Local energies for two electrons on a graph of five sites and six bonds

The bonds ⟨ij⟩ are 1–2, 1–3, 2–3, 2–4, 3–4, 4–5. An up and a down electron hop with amplitude −t, and have energy U on the same site and V on bonded sites. Enclose the lowest eigenvalue E₀ for
  (a) t = 1; U = 6; V = 0
  (b) t = 2; U = 8; V = −1

Bounds are rounded outwards (lower ones down, upper ones up). Percentages come from the rounded numbers as printed.

(a) Let ψ depend on the particles' sites, in the order named. No off-diagonal element is positive, so by Perron–Frobenius some ground state is nonnegative and has every symmetry. Up to the site permutation (2 3), and exchanging the electrons, the amplitudes (with their weights) are ψ₁ on [1,1] (1), ψ₂ on [1,2] (4), ψ₃ on [1,4] (2), ψ₄ on [1,5] (2), ψ₅ on [2,2] (2), ψ₆ on [2,3] (2), ψ₇ on [2,4] (4), ψ₈ on [2,5] (4), ψ₉ on [4,4] (1), ψ₁₀ on [4,5] (2), ψ₁₁ on [5,5] (1). The weight w counts the configurations that share an amplitude. H is symmetric for the squared norm Σ wψ², and ⟨H⟩ = Σ wψ(Hψ)/Σ wψ². On the amplitudes, H acts as
  (Hψ)₁ = 6ψ₁ − 4ψ₂
  (Hψ)₂ = −ψ₁ − ψ₂ − ψ₃ − ψ₅ − ψ₆
  (Hψ)₃ = −2ψ₂ − ψ₄ − 2ψ₇
  (Hψ)₄ = −ψ₃ − 2ψ₈
  (Hψ)₅ = −2ψ₂ + 6ψ₅ − 2ψ₆ − 2ψ₇
  (Hψ)₆ = −2ψ₂ − 2ψ₅ − 2ψ₇
  (Hψ)₇ = −ψ₃ − ψ₅ − ψ₆ − ψ₇ − ψ₈ − ψ₉
  (Hψ)₈ = −ψ₄ − ψ₇ − ψ₈ − ψ₁₀
  (Hψ)₉ = −4ψ₇ + 6ψ₉ − 2ψ₁₀
  (Hψ)₁₀ = −2ψ₈ − ψ₉ − ψ₁₁
  (Hψ)₁₁ = −2ψ₁₀ + 6ψ₁₁
The row sums are 2, −5, −5, −3, 0, −6, −6, −4, 0, −4, 4, so E₀ ≥ −6 (Gershgorin).

For any positive ψ, the lowest level is a weighted average of the entry-by-entry ratios Hψ/ψ, as the overlap of ψ with that nonnegative ground state shows. So the least ratio is a lower bound (Barta), while ⟨H⟩ is an upper bound. ψ = (2, 4, 5, 3, 3, 5, 5, 3, 3, 3, 1) gives Hψ = (−4, −19, −21, −11, −10, −24, −24, −14, −8, −10, 0), with ratios of about −2, −4.75, −4.2, −3.67, −3.33, −4.8, −4.8, −4.67, −2.67, −3.33, 0. The least gives E₀ ≥ −24/5 = −4.8, and ⟨H⟩ = (−8 − 304 − 210 − 66 − 60 − 240 − 480 − 168 − 24 − 60)/(4 + 64 + 50 + 18 + 18 + 50 + 100 + 36 + 9 + 18 + 1) = −405/92 ≤ −4.4021.

ψ = (5, 12, 13, 6, 8, 15, 14, 7, 7, 5, 1) gives Hψ = (−18, −53, −58, −27, −34, −68, −64, −32, −24, −22, −4), with ratios of about −3.6, −4.42, −4.46, −4.5, −4.25, −4.53, −4.57, −4.57, −3.43, −4.4, −4. The least gives E₀ ≥ −32/7 ≥ −4.5715, and ⟨H⟩ = (−90 − 2544 − 1508 − 324 − 544 − 2040 − 3584 − 896 − 168 − 220 − 4)/(25 + 576 + 338 + 72 + 128 + 450 + 784 + 196 + 49 + 50 + 1) ≤ −4.4668.

Hence −4.5715 ≤ E₀ ≤ −4.4668, a gap of 2.3% of the trial energy's depth below the best unsymmetrized configuration (at 0). Numerically (uncertified) E₀ ≈ −4.4711, so the lower bound has 96% of the slack.

(b) Now
  (Hψ)₁ = 8ψ₁ − 8ψ₂
  (Hψ)₂ = −2ψ₁ − 3ψ₂ − 2ψ₃ − 2ψ₅ − 2ψ₆
  (Hψ)₃ = −4ψ₂ − 2ψ₄ − 4ψ₇
  (Hψ)₄ = −2ψ₃ − 4ψ₈
  (Hψ)₅ = −4ψ₂ + 8ψ₅ − 4ψ₆ − 4ψ₇
  (Hψ)₆ = −4ψ₂ − 4ψ₅ − ψ₆ − 4ψ₇
  (Hψ)₇ = −2ψ₃ − 2ψ₅ − 2ψ₆ − 3ψ₇ − 2ψ₈ − 2ψ₉
  (Hψ)₈ = −2ψ₄ − 2ψ₇ − 2ψ₈ − 2ψ₁₀
  (Hψ)₉ = −8ψ₇ + 8ψ₉ − 4ψ₁₀
  (Hψ)₁₀ = −4ψ₈ − 2ψ₉ − ψ₁₀ − 2ψ₁₁
  (Hψ)₁₁ = −4ψ₁₀ + 8ψ₁₁
The row sums are 0, −11, −10, −6, −4, −13, −13, −8, −4, −9, 4, so E₀ ≥ −13.

ψ = (2, 4, 4, 2, 3, 5, 5, 3, 3, 3, 1) gives Hψ = (−16, −40, −40, −20, −32, −53, −51, −26, −28, −23, −4), with ratios of about −8, −10, −10, −10, −10.67, −10.6, −10.2, −8.67, −9.33, −7.67, −4. The least gives E₀ ≥ −32/3 ≥ −10.6667, and ⟨H⟩ = (−32 − 640 − 320 − 80 − 192 − 530 − 1020 − 312 − 84 − 138 − 4)/(4 + 64 + 32 + 8 + 18 + 50 + 100 + 36 + 9 + 18 + 1) = −838/85 ≤ −9.8588.

ψ = (7, 15, 15, 7, 12, 20, 19, 9, 10, 7, 2) gives Hψ = (−64, −153, −150, −66, −120, −204, −189, −84, −100, −67, −12), with ratios of about −9.14, −10.2, −10, −9.43, −10, −10.2, −9.95, −9.33, −10, −9.57, −6. The least gives E₀ ≥ −51/5 = −10.2, and ⟨H⟩ = (−448 − 9180 − 4500 − 924 − 2880 − 8160 − 14364 − 3024 − 1000 − 938 − 24)/(49 + 900 + 450 + 98 + 288 + 800 + 1444 + 324 + 100 + 98 + 4) ≤ −9.9762.

Hence −10.2 ≤ E₀ ≤ −9.9762, a gap of 2.5% of the trial energy's depth below the best unsymmetrized configuration (at −1). Numerically E₀ ≈ −9.9914, so the lower bound has 93% of the slack.